Order of two Bloch levels at U in an orthorhombic lattice with space group Pnnn

A particle in the infinite continuum has H = −∇² + V, with

V = −0.8 C₁ − 0.5 C₂ − 0.6 C₃ − 1.5 C₄
C₁ = sin x sin z
C₂ = cos 2z
C₃ = sin x sin y
C₄ = cos x cos y cos z

The coordinates are the phases bᵢ·r of the cell's reciprocal basis, so ∇² = ∂x² + 1.5∂y² + 0.5∂z², with energies in units of ħ²b₁²/2m. Reciprocal vectors G = (h, j, l) have integer entries, and |G|² = h² + 1.5j² + 0.5l².

At Bloch vector k = (1/2, 0, 1/2), sector A is even under (x, y, z) → (−x + π, y, −z + π), and odd under (−x, −y, −z). Sector B is odd under (x, −y + π, −z + π) and (−x + π, y, −z + π). Bound their lowest levels, E_A and E_B, and Δ = E_B − E_A.

Bounds are rounded outwards (lower ones down, upper ones up), and each term in a sum's upper bound is rounded up. Percentages and bounds on Δ come from the printed numbers.

Term by term V ≥ −(0.8×1 + 0.5×1 + 0.6×1 + 1.5×1) = −3.4, and subdividing the cell proves V ≥ v = −2.01.

Sector A has symmetrized waves of kinetic energy 0.375, 1.375, 1.875, …, of which eleven are needed.

function | kinetic energy t | mean square
f₁ = sin(x/2 + z/2) | 0.375 | 1/2
f₂ = sin(x/2 − 3z/2) | 1.375 | 1/2
f₃ = sin(x/2 + z/2) cos y | 1.875 | 1/4
f₄ = cos(x/2 − z/2) sin y | 1.875 | 1/4
f₅ = sin(3x/2 − z/2) | 2.375 | 1/2
f₆ = sin(x/2 − 3z/2) cos y | 2.875 | 1/4
f₇ = sin(3x/2 + 3z/2) | 3.375 | 1/2
f₈ = sin(x/2 + 5z/2) | 3.375 | 1/2
f₉ = cos(3x/2 + z/2) sin y | 3.875 | 1/4
f₁₀ = sin(3x/2 − z/2) cos y | 3.875 | 1/4
f₁₁ = sin(3x/2 + 3z/2) cos y | 4.875 | 1/4

C₁f₁ = (1/4) f₁ − (1/4) f₂ + (1/4) f₅ − (1/4) f₇
C₂f₁ = (1/2) f₂ + (1/2) f₈
C₃f₁ = (1/2) f₄ − (1/2) f₉
C₄f₁ = −(1/4) f₃ − (1/4) f₆ + (1/4) f₁₀ + (1/4) f₁₁
Vf₁ = −0.2 f₁ − 0.05 f₂ + 0.375 f₃ − 0.3 f₄ − 0.2 f₅ + 0.375 f₆ + 0.2 f₇ − 0.25 f₈ + 0.3 f₉ − 0.375 f₁₀ − 0.375 f₁₁

So f₁ has energy θ = 0.375 − 0.2 = 0.175, and squared couplings (after normalization) w₂ = 0.05² = 0.0025, w₃ = 0.375²/2 = 0.0703125, w₄ = 0.3²/2 = 0.045, w₅ = 0.2² = 0.04, w₆ = 0.375²/2 = 0.0703125, w₇ = 0.2² = 0.04, w₈ = 0.25² = 0.0625, w₉ = 0.3²/2 = 0.045, w₁₀ = 0.375²/2 = 0.0703125 and w₁₁ = 0.375²/2 = 0.0703125. W = V − v is nonnegative with mean 1.81 in f₁, so Cauchy–Schwarz gives W ≥ |Wf₁⟩⟨Wf₁|/⟨f₁, Wf₁⟩ (Aronszajn). This rank-one term lifts the lowest level of −∇² + v from −1.635 to at least E, for any E between that and the next level, −0.635, at which Σ w/(t + v − E) ≤ 1.81²/(E + 1.635) − 1.81. At E = −0.64 the left side is 0.0025/0.005 + 0.1153125/0.505 + 0.04/1.005 + 0.0703125/1.505 + 0.1025/2.005 + 0.1153125/2.505 + 0.0703125/3.505 ≤ 0.500 + 0.229 + 0.040 + 0.047 + 0.052 + 0.047 + 0.021 = 0.936 and the right is at least 1.482, so E_A ≥ −0.64. V averages −0.2 in f₃, so f₁ + u f₃ has energy (0.175 + 0.375 u + 0.8375 u²)/(1 + 0.5 u²), and u = −0.24 gives E_A ≤ 0.13.

Sector B starts at t = 0.375, 1.375, 1.875, …, of which eleven are needed.

function | t | mean square
g₁ = cos(x/2 + z/2) + sin(x/2 − z/2) | 0.375 | 1
g₂ = sin(x/2 + 3z/2) + cos(x/2 − 3z/2) | 1.375 | 1
g₃ = cos(x/2 + z/2) cos y − sin(x/2 − z/2) cos y | 1.875 | 1/2
g₄ = cos(x/2 + z/2) sin y + sin(x/2 − z/2) sin y | 1.875 | 1/2
g₅ = sin(3x/2 + z/2) − cos(3x/2 − z/2) | 2.375 | 1
g₆ = sin(x/2 + 3z/2) cos y − cos(x/2 − 3z/2) cos y | 2.875 | 1/2
g₇ = cos(3x/2 + 3z/2) − sin(3x/2 − 3z/2) | 3.375 | 1
g₈ = cos(x/2 + 5z/2) + sin(x/2 − 5z/2) | 3.375 | 1
g₉ = sin(3x/2 + z/2) sin y − cos(3x/2 − z/2) sin y | 3.875 | 1/2
g₁₀ = sin(3x/2 + z/2) cos y + cos(3x/2 − z/2) cos y | 3.875 | 1/2
g₁₁ = cos(3x/2 + 3z/2) cos y + sin(3x/2 − 3z/2) cos y | 4.875 | 1/2

C₁g₁ = −(1/4) g₁ + (1/4) g₂ − (1/4) g₅ − (1/4) g₇
C₂g₁ = (1/2) g₂ + (1/2) g₈
C₃g₁ = (1/2) g₄ + (1/2) g₉
C₄g₁ = (1/4) g₃ − (1/4) g₆ + (1/4) g₁₀ + (1/4) g₁₁
Vg₁ = 0.2 g₁ − 0.45 g₂ − 0.375 g₃ − 0.3 g₄ + 0.2 g₅ + 0.375 g₆ + 0.2 g₇ − 0.25 g₈ − 0.3 g₉ − 0.375 g₁₀ − 0.375 g₁₁

Here θ = 0.375 + 0.2 = 0.575, and w₂ = 0.45² = 0.2025, w₃ = 0.375²/2 = 0.0703125, w₄ = 0.3²/2 = 0.045, w₅ = 0.2² = 0.04, w₆ = 0.375²/2 = 0.0703125, w₇ = 0.2² = 0.04, w₈ = 0.25² = 0.0625, w₉ = 0.3²/2 = 0.045, w₁₀ = 0.375²/2 = 0.0703125 and w₁₁ = 0.375²/2 = 0.0703125. Now W has mean 2.21, and E = −0.72 lies between −1.635 and −0.635. The sum is 0.2025/0.085 + 0.1153125/0.585 + 0.04/1.085 + 0.0703125/1.585 + 0.1025/2.085 + 0.1153125/2.585 + 0.0703125/3.585 ≤ 2.383 + 0.198 + 0.037 + 0.045 + 0.050 + 0.045 + 0.020 = 2.778, against 2.21²/0.915 − 2.21 ≥ 3.127, so E_B ≥ −0.72. V averages 0 in g₂, so g₁ + u g₂ has energy (0.575 − 0.9 u + 1.375 u²)/(1 + u²), and u = 0.45 gives E_B ≤ 0.38.

So far −0.85 ≤ Δ ≤ 1.02, which leaves the order open. Now let P project on a sector's n functions of least kinetic energy, listed above or not. Ritz's upper bound ignores the rest. Schur's lower bound keeps the couplings to them, but lowers V to −2.01 among them. Aronszajn's lowers W = V + 2.01 ≥ 0 to WP(PWP)⁻¹PW, and also bounds the second level, which Temple's inequality needs.

sector | n | Ritz (upper) | Schur | Aronszajn | Temple | (upper − best lower)/splitting | time
A | 1 | 0.18 | −0.65 | −0.64 | no bound | 476% | 4 ms
A | 4 | 0.10 | −0.20 | −0.16 | −1.77 | 151% | 5 ms
A | 9 | 0.025 | −0.079 | −0.070 | −0.235 | 55% | 5 ms
A | 20 | −0.0308 | −0.0352 | −0.0350 | −0.0579 | 2.4% | 5 ms
A | 44 | −0.03396 | −0.03430 | −0.03430 | −0.03727 | 0.20% | 8 ms
A | 99 | −0.0342492 | −0.0342525 | −0.0342525 | −0.0343062 | 0.0019% | 23 ms
B | 1 | 0.58 | −0.83 | −0.72 | no bound | 755% | 5 ms
B | 4 | 0.29 | −0.07 | 0.00 | −5.88 | 169% | 5 ms
B | 9 | 0.22 | 0.08 | 0.09 | −0.07 | 76% | 6 ms
B | 20 | 0.1457 | 0.1351 | 0.1358 | 0.0970 | 5.8% | 8 ms
B | 44 | 0.13831 | 0.13775 | 0.13777 | 0.13351 | 0.31% | 11 ms
B | 99 | 0.1378420 | 0.1378375 | 0.1378376 | 0.1377744 | 0.0026% | 28 ms
B | 222 | 0.13783796 | 0.13783795 | 0.13783795 | 0.13783789 | 5.8×10⁻⁶% | 0.1 s

Hence 0.17208715 ≤ Δ ≤ 0.17209046, and A is lower. The table's percentages take the splitting as 0.172088805. Among all the levels at this k (uncertified), E_A is shared by bands 1 and 2 and E_B is shared by bands 3 and 4.

First-order perturbation theory gives Δ = 0.4. Second order gives 0.175 − 0.0025/1 − 0.1153125/1.5 − 0.04/2 − 0.0703125/2.5 − 0.1025/3 − 0.1153125/3.5 − 0.0703125/4.5 ≈ −0.035238 for A, which is provably too low, by about 0.57% of |Δ|. For B it gives 0.575 − 0.2025/1 − 0.1153125/1.5 − 0.04/2 − 0.0703125/2.5 − 0.1025/3 − 0.1153125/3.5 − 0.0703125/4.5 ≈ 0.164762, which is provably too high, by about 16% of |Δ|.

Against E_A ≈ −0.0343, at n = 9 the Ritz value, 0.0248, is 0.0591 too high and the Schur bound, −0.0790, is 0.0447 too low. The omitted part of the state has mean kinetic energy 4.4 and mean potential −0.3 (uncertified), where the bound assumes −2.01. Giving every omitted function the least of their kinetic energies, 3.875, makes the Schur bound −0.1050, which multiplies its error by 1.6. Using the floor −3.4 instead makes the Schur bound −0.2264, which multiplies its error by 4.3.